Deep tunnelling of CD₃ in 1,2-propanediol

The CD₃ group of 1,2-propanediol (SMILES CC(O)CO), with the dihedrals O–C–C–O near 55°, C(also bonded to H, H and O)–C–O–H near 165° and C–C–O–H near 45°, turns about its C–C bond. In cm⁻¹, on 2π-periodic functions,

H = −2.88 d²/dφ² + V, V = 1085(1 − cos 3φ)/2 − (1 − cos 6φ)/2.

V was fitted to MP2/def2-TZVP energies along a relaxed scan, and F = 2.88 comes from the reduced moment of inertia; the rounded numbers define H.

The ground state, of energy E₀, has period 2π/3. The lowest level whose state gains a phase exp(2πi/3) over that angle lies higher by δ. Bound δ without subtracting two energies. All claims are about this model, not about experiment.

Bounds on E₀, δ and the integrals M and R are rounded outwards (lower ones down, upper ones up), but the tabulated q± and ψ± to the nearest. Ratios, percentages and bounds on δ come from the printed numbers.

Put θ = 3φ, let ψ be the ground state, and write M = ∫ψ² dθ and R = ∫ψ⁻² dθ over one period. Write the other state as fψ, with f(θ + 2π) = exp(2πi/3)f(θ). Then δ = min 25.92∫ψ²|f′|²/∫ψ²|f|². Over any period f changes by √3|f|, so by Cauchy–Schwarz 3|f|² ≤ R∫ψ²|f′|², and δ ≥ 77.76/(MR). Since 4·1 < 1085, V rises all the way from θ = 0 to π, and ψ falls. Now try f = 1 + (exp(2πi/3) − 1)t, with t(θ) = R⁻¹∫₀^θ ψ⁻². It has |f|² = 1 − 3t(1 − t), and ψ²t ≤ θ/R up to π, so ∫ψ²|f|² ≥ M − 3π²/R and δ ≤ 77.76/(MR − 3π²).

A rough E₀ is enough. With c = cos θ, exp(3.1c) has local energy 292.4088 − 462.148c + 250.0912c² ≥ 78.9, which is Barta's lower bound. The state cos^12(θ/2) has ⟨c⟩ = 12/13 and energy 25.92·12²/92 + 1085/26 − 25/(13·14) ≈ 40.57 + 41.73 − 0.14. So 78.9 ≤ E₀ ≤ 82.2.

Start at the barrier top with ψ = 1, ψ′ = 0, and follow ψ″ = qψ, q = (V − E₀)/25.92, into the well. By Sturm's comparison a larger q makes ψ larger. On 6 steps of 30°, use q₊ = (max V − 78.9)/25.92 or q₋ = (min V − 82.2)/25.92, with values of ψ± at each step's end:

θ | V | q₋ | q₊ | ψ₋ | ψ₊
180° to 150° | 1085.0 to 1012.1 | 35.87 | 38.82 | 11.5 | 13.1
150° to 120° | 1012.1 to 813.0 | 28.19 | 36.00 | 197 | 308
120° to 90° | 813.0 to 541.5 | 17.72 | 28.32 | 2020 | 5310
90° to 60° | 541.5 to 270.5 | 7.265 | 17.85 | 10500 | 54800
60° to 30° | 270.5 to 72.4 | −0.3769 | 7.392 | 24900 | 287000
30° to 0° | 72.4 to 0.0 | −3.171 | −0.2496 | held | 692000

The first entries are cosh(5.990π/6) and cosh(6.230π/6). ψ₋ is held constant from the step on which it would turn down, since the true ψ keeps rising. Integrating exactly, M ≤ 2∫ψ₊² ≤ 2.96×10¹¹ and R ≤ 2∫ψ₋⁻² ≤ 0.334, which already proves δ ≥ 7.86×10⁻¹⁰ cm⁻¹. The table refines the steps, and its starred rows use 82.058 ≤ E₀ ≤ 82.06, from 13 plane waves and a Schur complement.

steps | M | R | δ | upper/lower | time
6 | [1.03×10⁹, 2.96×10¹¹] | [0.321, 0.334] | [7.86×10⁻¹⁰, 2.36×10⁻⁷] | 300 | 1 ms
20 | [9.05×10⁹, 5.14×10¹⁰] | [0.3212, 0.3233] | [4.67×10⁻⁹, 2.68×10⁻⁸] | 5.7 | 2 ms
100 | [1.77×10¹⁰, 2.70×10¹⁰] | [0.32148, 0.32225] | [8.93×10⁻⁹, 1.37×10⁻⁸] | 1.53 | 9 ms
500 | [2.02×10¹⁰, 2.37×10¹⁰] | [0.32156, 0.32214] | [1.01×10⁻⁸, 1.20×10⁻⁸] | 1.19 | 40 ms
2500 | [2.07×10¹⁰, 2.31×10¹⁰] | [0.32157, 0.32212] | [1.04×10⁻⁸, 1.17×10⁻⁸] | 1.13 | 200 ms
2500* | [2.086×10¹⁰, 2.115×10¹⁰] | [0.3220875, 0.3220969] | [1.141×10⁻⁸, 1.158×10⁻⁸] | 1.015 | 200 ms
20000* | [2.0983×10¹⁰, 2.1019×10¹⁰] | [0.3220914, 0.3220930] | [1.1485×10⁻⁸, 1.1506×10⁻⁸] | 1.0018 | 1.4 s

At 2500 steps the rough E₀ accounts for 88% of ln(upper/lower). In the end E₀ is known to 0.002 cm⁻¹ and δ to 2.1×10⁻¹¹, or 0.18% of itself; subtraction would need both levels to 13 digits (uncertified, it gives 1.1496×10⁻⁸). Half a tunnelling period of the CD₃ group in 1,2-propanediol is about 0.0015 s. Mathieu's deep-well formula 155.52·√(2/π)·s^(3/4)·exp(−4√s), with s = 1085/25.92 ≈ 41.8596 and the term −1(1 − cos 6φ)/2 ignored, gives 1.18×10⁻⁸, or 1.03 times the lower bound.

Gaps and ratios use the printed bounds unless stated. Intermediate decimals and uncertified values are each rounded from full precision. The final bounds are the row with 20000 steps, and the worked staircase is the first row.